Ternary alloy on the square lattice: how to share the energy among clusters

The infinite square lattice consists of the integer points (x, y), with metric R² = x² + y². Each site holds an atom X, Y or Z. An X or Y has the energy −μ, and a pair of them has V, labelled by its symmetry class and species. Z has no energy.

class | R² | example | pairs per site
1 | 1 | (0,0) to (1,0) | 2

Bound the ground-state energy per site, E₀, for (V₁_XX, V₁_YY, V₁_XY, μ_X, μ_Y) = (3, 1, 3, 8, 4), (6, 3, 1, 2, 7) and (6, 3, 1, 7, 6).

With θ and P the fractions of sites and of ordered pairs that hold those species, the energy per site is E = 2V₁_XX P₁_XX + 2V₁_YY P₁_YY + 4V₁_XY P₁_XY − μ_X θ_X − μ_Y θ_Y. If a cluster's energy ε averages to E over its symmetry images, then E₀ ≥ min ε. Equal shares divide each coefficient by the number of such terms in the cluster. Optimized shares, from a linear program, move weight between terms that are congruent under the lattice's symmetries. Consistent marginals also allow differences of congruent products that are not in H, which average to zero too. Every bound is checked exactly on all states. The clusters need not be nested, and a site's letter also stands for its value.

sites | cluster | terms in θ_X, θ_Y, P₁_XX, P₁_YY, P₁_XY | states up to symmetry
4 | a (0,0), b (1,0), c (0,1), d (1,1) | 4, 4, 4, 4, 8 | 21
5 | a (0,−1), b (−1,0), c (0,0), d (1,0), e (0,1) | 5, 5, 4, 4, 8 | 63
6 | a (0,0), b (1,0), c (2,0), d (0,1), e (1,1), f (2,1) | 6, 6, 7, 7, 14 | 216
7 | a (0,0), b (1,0), c (0,1), d (1,1), e (2,1), f (1,2), g (2,2) | 7, 7, 8, 8, 16 | 648

The 4-site cluster can be checked by hand. The table below lists its states up to symmetry, with their sums of the terms in θ_X, θ_Y, P₁_XX, P₁_YY, P₁_XY, and their energies.
For (3, 1, 3, 8, 4), equal shares for (θ_X, θ_Y, P₁_XX, P₁_YY, P₁_XY) are (−2, −1, 3/2, 1/2, 3/2), which gives ε₁ ≥ −4.
For (6, 3, 1, 2, 7), equal shares are (−1/2, −7/4, 3, 3/2, 1/2), which gives ε₂ ≥ −7/2.
For (6, 3, 1, 7, 6), equal shares are (−7/4, −3/2, 3, 3/2, 1/2), which gives ε₃ ≥ −9/2.

abcd | sums of its terms | 2ε₁ | 4ε₂ | 4ε₃
ZZZZ | 0, 0, 0, 0, 0 | 0 | 0 | 0
ZZZX | 1, 0, 0, 0, 0 | −4 | −2 | −7
ZZZY | 0, 1, 0, 0, 0 | −2 | −7 | −6
ZZXX | 2, 0, 1, 0, 0 | −5 | 8 | −2
ZZXY | 1, 1, 0, 0, 1 | −3 | −7 | −11
ZZYY | 0, 2, 0, 1, 0 | −3 | −8 | −6
ZXXZ | 2, 0, 0, 0, 0 | −8 | −4 | −14
ZXXX | 3, 0, 2, 0, 0 | −6 | 18 | 3
ZXXY | 2, 1, 0, 0, 2 | −4 | −7 | −16
ZXYZ | 1, 1, 0, 0, 0 | −6 | −9 | −13
ZXYX | 2, 1, 1, 0, 1 | −4 | 3 | −6
ZXYY | 1, 2, 0, 1, 1 | −4 | −8 | −11
ZYYZ | 0, 2, 0, 0, 0 | −4 | −14 | −12
ZYYX | 1, 2, 0, 0, 2 | −2 | −12 | −15
ZYYY | 0, 3, 0, 2, 0 | −4 | −9 | −6
XXXX | 4, 0, 4, 0, 0 | −4 | 40 | 20
XXXY | 3, 1, 2, 0, 2 | −2 | 15 | 1
XXYY | 2, 2, 1, 1, 2 | −2 | 4 | −4
XYYX | 2, 2, 0, 0, 4 | 0 | −10 | −18
XYYY | 1, 3, 0, 2, 2 | −2 | −7 | −9
YYYY | 0, 4, 0, 4, 0 | −4 | −4 | 0

For (3, 1, 3, 8, 4), take species X where x + y ≡ 0 mod 2; otherwise species Z (2-site √2×√2 cell). Its moments (θ_X, θ_Y, P₁_XX, P₁_YY, P₁_XY) are (1/2, 0, 0, 0, 0), so E₀ ≤ −4. The table gives a lowest state of each cluster under equal shares, and its lower bounds. Gaps, in brackets, are relative to the ordering energy (a uniformly random configuration’s energy minus this one’s), −16/9 + 4 = 20/9. Consistent marginals gain nothing over optimized shares on these clusters. An entry “same” repeats the bound to its left.

sites | lowest state | equal | optimized
4 | ZXXZ | −4 | same
5 | XXZXX | −32/5 (108%) | −4
6 | ZXZXZX | −4 | same
7 | ZXXZXXZ | −32/7 (26%) | −4

So E₀ = −4. On 5 sites equal shares pick XXZXX, which, averaged over the cluster's symmetries, gives ⟨cˣ⟩ = 0 but ⟨aˣ⟩ = 1 (aˣ is 1 if a holds X, and otherwise 0), although these are congruent.

For (6, 3, 1, 2, 7), take species Y where x + y ≡ 0 mod 2; otherwise species Z (2-site √2×√2 cell). Its moments are (0, 1/2, 0, 0, 0), so E₀ ≤ −7/2. Gaps, in brackets, are relative to the ordering energy, −5/9 + 7/2 = 53/18. Consistent marginals gain nothing over optimized shares on these clusters.

sites | lowest state | equal | optimized
4 | ZYYZ | −7/2 | same
5 | YYZYY | −28/5 (71%) | −7/2
6 | ZYZYZY | −7/2 | same
7 | ZYYZYYZ | −4 (17%) | −7/2

So E₀ = −7/2. On 5 sites equal shares pick YYZYY, which gives ⟨cʸ⟩ = 0 but ⟨aʸ⟩ = 1.

For (6, 3, 1, 7, 6), take species Y where x + y ≡ 0 mod 2; otherwise species X (2-site √2×√2 cell). Its moments are (1/2, 1/2, 0, 0, 1/2), so E₀ ≤ −9/2. Gaps, in brackets, are relative to the ordering energy, −17/9 + 9/2 = 47/18. Consistent marginals gain nothing over optimized shares on these clusters.

sites | lowest state | equal | optimized
4 | XYYX | −9/2 | same
5 | XXZXX | −28/5 (42%) | −9/2
6 | XYXYXY | −9/2 | same
7 | YXXZXXY | −33/7 (8.2%) | −9/2

So E₀ = −9/2.

The linear programs for the two largest clusters took 0.1 s on 6 sites and 0.3 s on 7 sites.